The equation of state of the spinless t–V model on the chain of linked pentagons

Spinless fermions move on an infinite one-dimensional lattice with sites A, B, C, D and E in each cell. Each cell's bonds, with the far end's cell offset in brackets, are of four types:
  α (in pentagons): A–B, C–D, with t = 1
  β (in pentagons): A–E, D–E, with t = 1
  γ (in pentagons): B–C, with t = 1
  δ (links): D–A(1), with t = 1.5
Coordination numbers are 3 for A and D, and 2 for B, C and E.

  H = Σ_bonds [−t T_ij + V n_i n_j],

with T_ij = c†_i c_j + h.c. and n_i = c†_i c_i. Here V = 0.5. Let e(n) be the ground-state energy per site at n fermions per site. What do bounds on it prove about the chemical potential, the charge gap at n = 1/5 and phase separation?

Bounds are rounded outwards (lower ones down, upper ones up), and a tiny safety margin can shift even round values. Percentages come from the printed numbers.

Lower bounds come from Anderson's argument. In a symmetry-averaged state equivalent terms have equal means, so one cell of H − μ Σ n_i has the same mean as any cluster operator h with the same total coefficient for each type of term. That mean is at least the lowest level of h over all particle numbers. The equivalent sites are A ~ D and B ~ C. The coefficients are optimized on the sites A0 B0 C0 D0 E0 A1, and then on C0 D0 A1 B1 C1 D1 E1 A2 B2 C2 D2 E2 A3, in 2 s a point. Sites are named by position, so B1 is site B of cell 1. Upper bounds are from matrix-product states of bond dimension up to 56. The gap between the two is given relative to the energy that the upper bound gains over uncorrelated sites, filled at random.

At n = 1/5, with sites numbered from 1 as listed, the coefficients on six sites, at μ = −1.68, round to
  h = −0.6 T_12 − 1.4 T_34 − 0.9 T_15 − 1.1 T_45 − T_23 − 1.5 T_46 + 0.36 n_1 n_2 + 0.64 n_3 n_4 + 0.35 n_1 n_5 + 0.65 n_4 n_5 + 0.5 n_2 n_3 + 0.5 n_4 n_6 + 0.43 n_1 + 2.1 n_4 + 0.83 n_6 + 1.15 n_2 + 2.21 n_3 + 1.68 n_5.
With 0, 1, 2, … fermions the lowest levels are about 0.00, −0.864, −0.861, 0.19, 2.28, 5.67, 11.40. The proved minimum gives e ≥ [−0.8636 − 1.68]/5 ≥ −0.5088. A separate certificate, not shown, has less rounded coefficients, and its own minimum over all particle numbers gives −0.5086.

The table's other lower bounds, including all those on 13 sites, come from separate certificates that are not shown. Unless stated otherwise, what follows uses the better lower bound in each row. Each certificate holds at every density, as a line of slope μ below e(n).
n | lower bound, 6 sites | lower bound, 13 sites | upper bound | uncorrelated sites | gap | the better bound's line
1/10 | −0.2782 | −0.2715 | −0.2679 | 0.0060 | 1.3% | −0.0226 − 2.489n
1/5 | −0.5086 | −0.4846 | −0.4787 | 0.0240 | 1.2% | −0.1408 − 1.719n
3/10 | −0.6294 | −0.5933 | −0.5826 | 0.0540 | 1.7% | −0.4136 − 0.599n
2/5 | −0.6801 | −0.6399 | −0.6300 | 0.0960 | 1.4% | −0.5143 − 0.314n
1/2 | −0.6912 | −0.6482 | −0.6340 | 0.1500 | 1.8% | −0.7307 + 0.165n
3/5 | −0.5995 | −0.5730 | −0.5682 | 0.2160 | 0.61% | −1.3818 + 1.348n
7/10 | −0.4206 | −0.3813 | −0.3722 | 0.2940 | 1.4% | −1.9598 + 2.255n
4/5 | −0.1639 | −0.1523 | −0.1519 | 0.3840 | 0.075% | −2.3787 + 2.783n
9/10 | 0.2064 | 0.2104 | 0.2124 | 0.4860 | 0.73% | −3.1844 + 3.772n
Exactly, e(0) = 0 and e(1) = 0.6.

Since e is convex, its slopes on either side of n lie between those of any chords to a lower and a higher density. The best chords give:
  n = 1/10: μ ≥ (−0.2715 − 0)/0.1 ≥ −2.72 and μ ≤ (−0.4787 + 0.2715)/0.1 ≤ −2.07
  n = 1/5: μ ≥ (−0.4846 + 0.2679)/0.1 ≥ −2.17 and μ ≤ (−0.5826 + 0.4846)/0.1 ≤ −0.98
  n = 3/10: μ ≥ (−0.5933 + 0.4787)/0.1 ≥ −1.15 and μ ≤ (−0.6300 + 0.5933)/0.1 ≤ −0.36
  n = 2/5: μ ≥ (−0.6399 + 0.5826)/0.1 ≥ −0.58 and μ ≤ (−0.6340 + 0.6399)/0.1 ≤ 0.06
  n = 1/2: μ ≥ (−0.6482 + 0.6300)/0.1 ≥ −0.19 and μ ≤ (−0.5682 + 0.6482)/0.1 ≤ 0.80
  n = 3/5: μ ≥ (−0.5730 + 0.6340)/0.1 ≥ 0.61 and μ ≤ (−0.3722 + 0.5730)/0.1 ≤ 2.01
  n = 7/10: μ ≥ (−0.3813 + 0.5682)/0.1 ≥ 1.86 and μ ≤ (−0.1519 + 0.3813)/0.1 ≤ 2.30
  n = 4/5: μ ≥ (−0.1523 + 0.3722)/0.1 ≥ 2.19 and μ ≤ (0.2124 + 0.1523)/0.1 ≤ 3.65
  n = 9/10: μ ≥ (0.2104 + 0.1519)/0.1 ≥ 3.62 and μ ≤ (0.6 − 0.2104)/0.1 ≤ 3.90
The charge gap at n = 1/5, the jump of the slope, is at most −0.98 + 2.17 = 1.19. Chords cannot show that it is positive.

If two densities coexist, e is linear between them. That rules out these pairs, and any that enclose them:
  0 and 1/5: mixed with weights 1/2 and 1/2, they have energy at least −0.2423, but e(1/10) ≤ −0.2679;
  1/10 and 3/10: mixed with weights 1/2 and 1/2, they have energy at least −0.4324, but e(1/5) ≤ −0.4787;
  1/5 and 2/5: mixed with weights 1/2 and 1/2, they have energy at least −0.5623, but e(3/10) ≤ −0.5826;
  3/10 and 1/2: mixed with weights 1/2 and 1/2, they have energy at least −0.6208, but e(2/5) ≤ −0.6300;
  2/5 and 3/5: mixed with weights 1/2 and 1/2, they have energy at least −0.6065, but e(1/2) ≤ −0.6340;
  1/2 and 7/10: mixed with weights 1/2 and 1/2, they have energy at least −0.5148, but e(3/5) ≤ −0.5682;
  3/5 and 4/5: mixed with weights 1/2 and 1/2, they have energy at least −0.3627, but e(7/10) ≤ −0.3722;
  7/10 and 9/10: mixed with weights 1/2 and 1/2, they have energy at least −0.0855, but e(4/5) ≤ −0.1519;
  4/5 and 1: mixed with weights 1/2 and 1/2, they have energy at least 0.2238, but e(9/10) ≤ 0.2124.

At a given μ the density minimizes e − μn. A line a + sn and a trial value Φ of e − μn then require a + (s − μ)n ≤ Φ.
  At μ = −1 the state with n = 3/10 reaches −0.2826, so n ≥ (−0.2826 + 0.1408)/(−1.719 + 1) ≥ 0.19 and n ≤ (−0.2826 + 0.4136)/(−0.599 + 1) ≤ 0.33.
  At μ = 0 the state with n = 1/2 reaches −0.6340, so n ≥ (−0.6340 + 0.5143)/(−0.314) ≥ 0.38 and n ≤ (−0.6340 + 1.3818)/1.348 ≤ 0.56.
  At μ = 1.5 the state with n = 3/5 reaches −1.4682, so n ≥ (−1.4682 + 1.3818)/(1.348 − 1.5) ≥ 0.56 and n ≤ (−1.4682 + 1.9598)/(2.255 − 1.5) ≤ 0.66.
  At μ = 2.5 the state with n = 4/5 reaches −2.1519, so n ≥ (−2.1519 + 1.9598)/(2.255 − 2.5) ≥ 0.78 and n ≤ (−2.1519 + 2.3787)/(2.783 − 2.5) ≤ 0.81.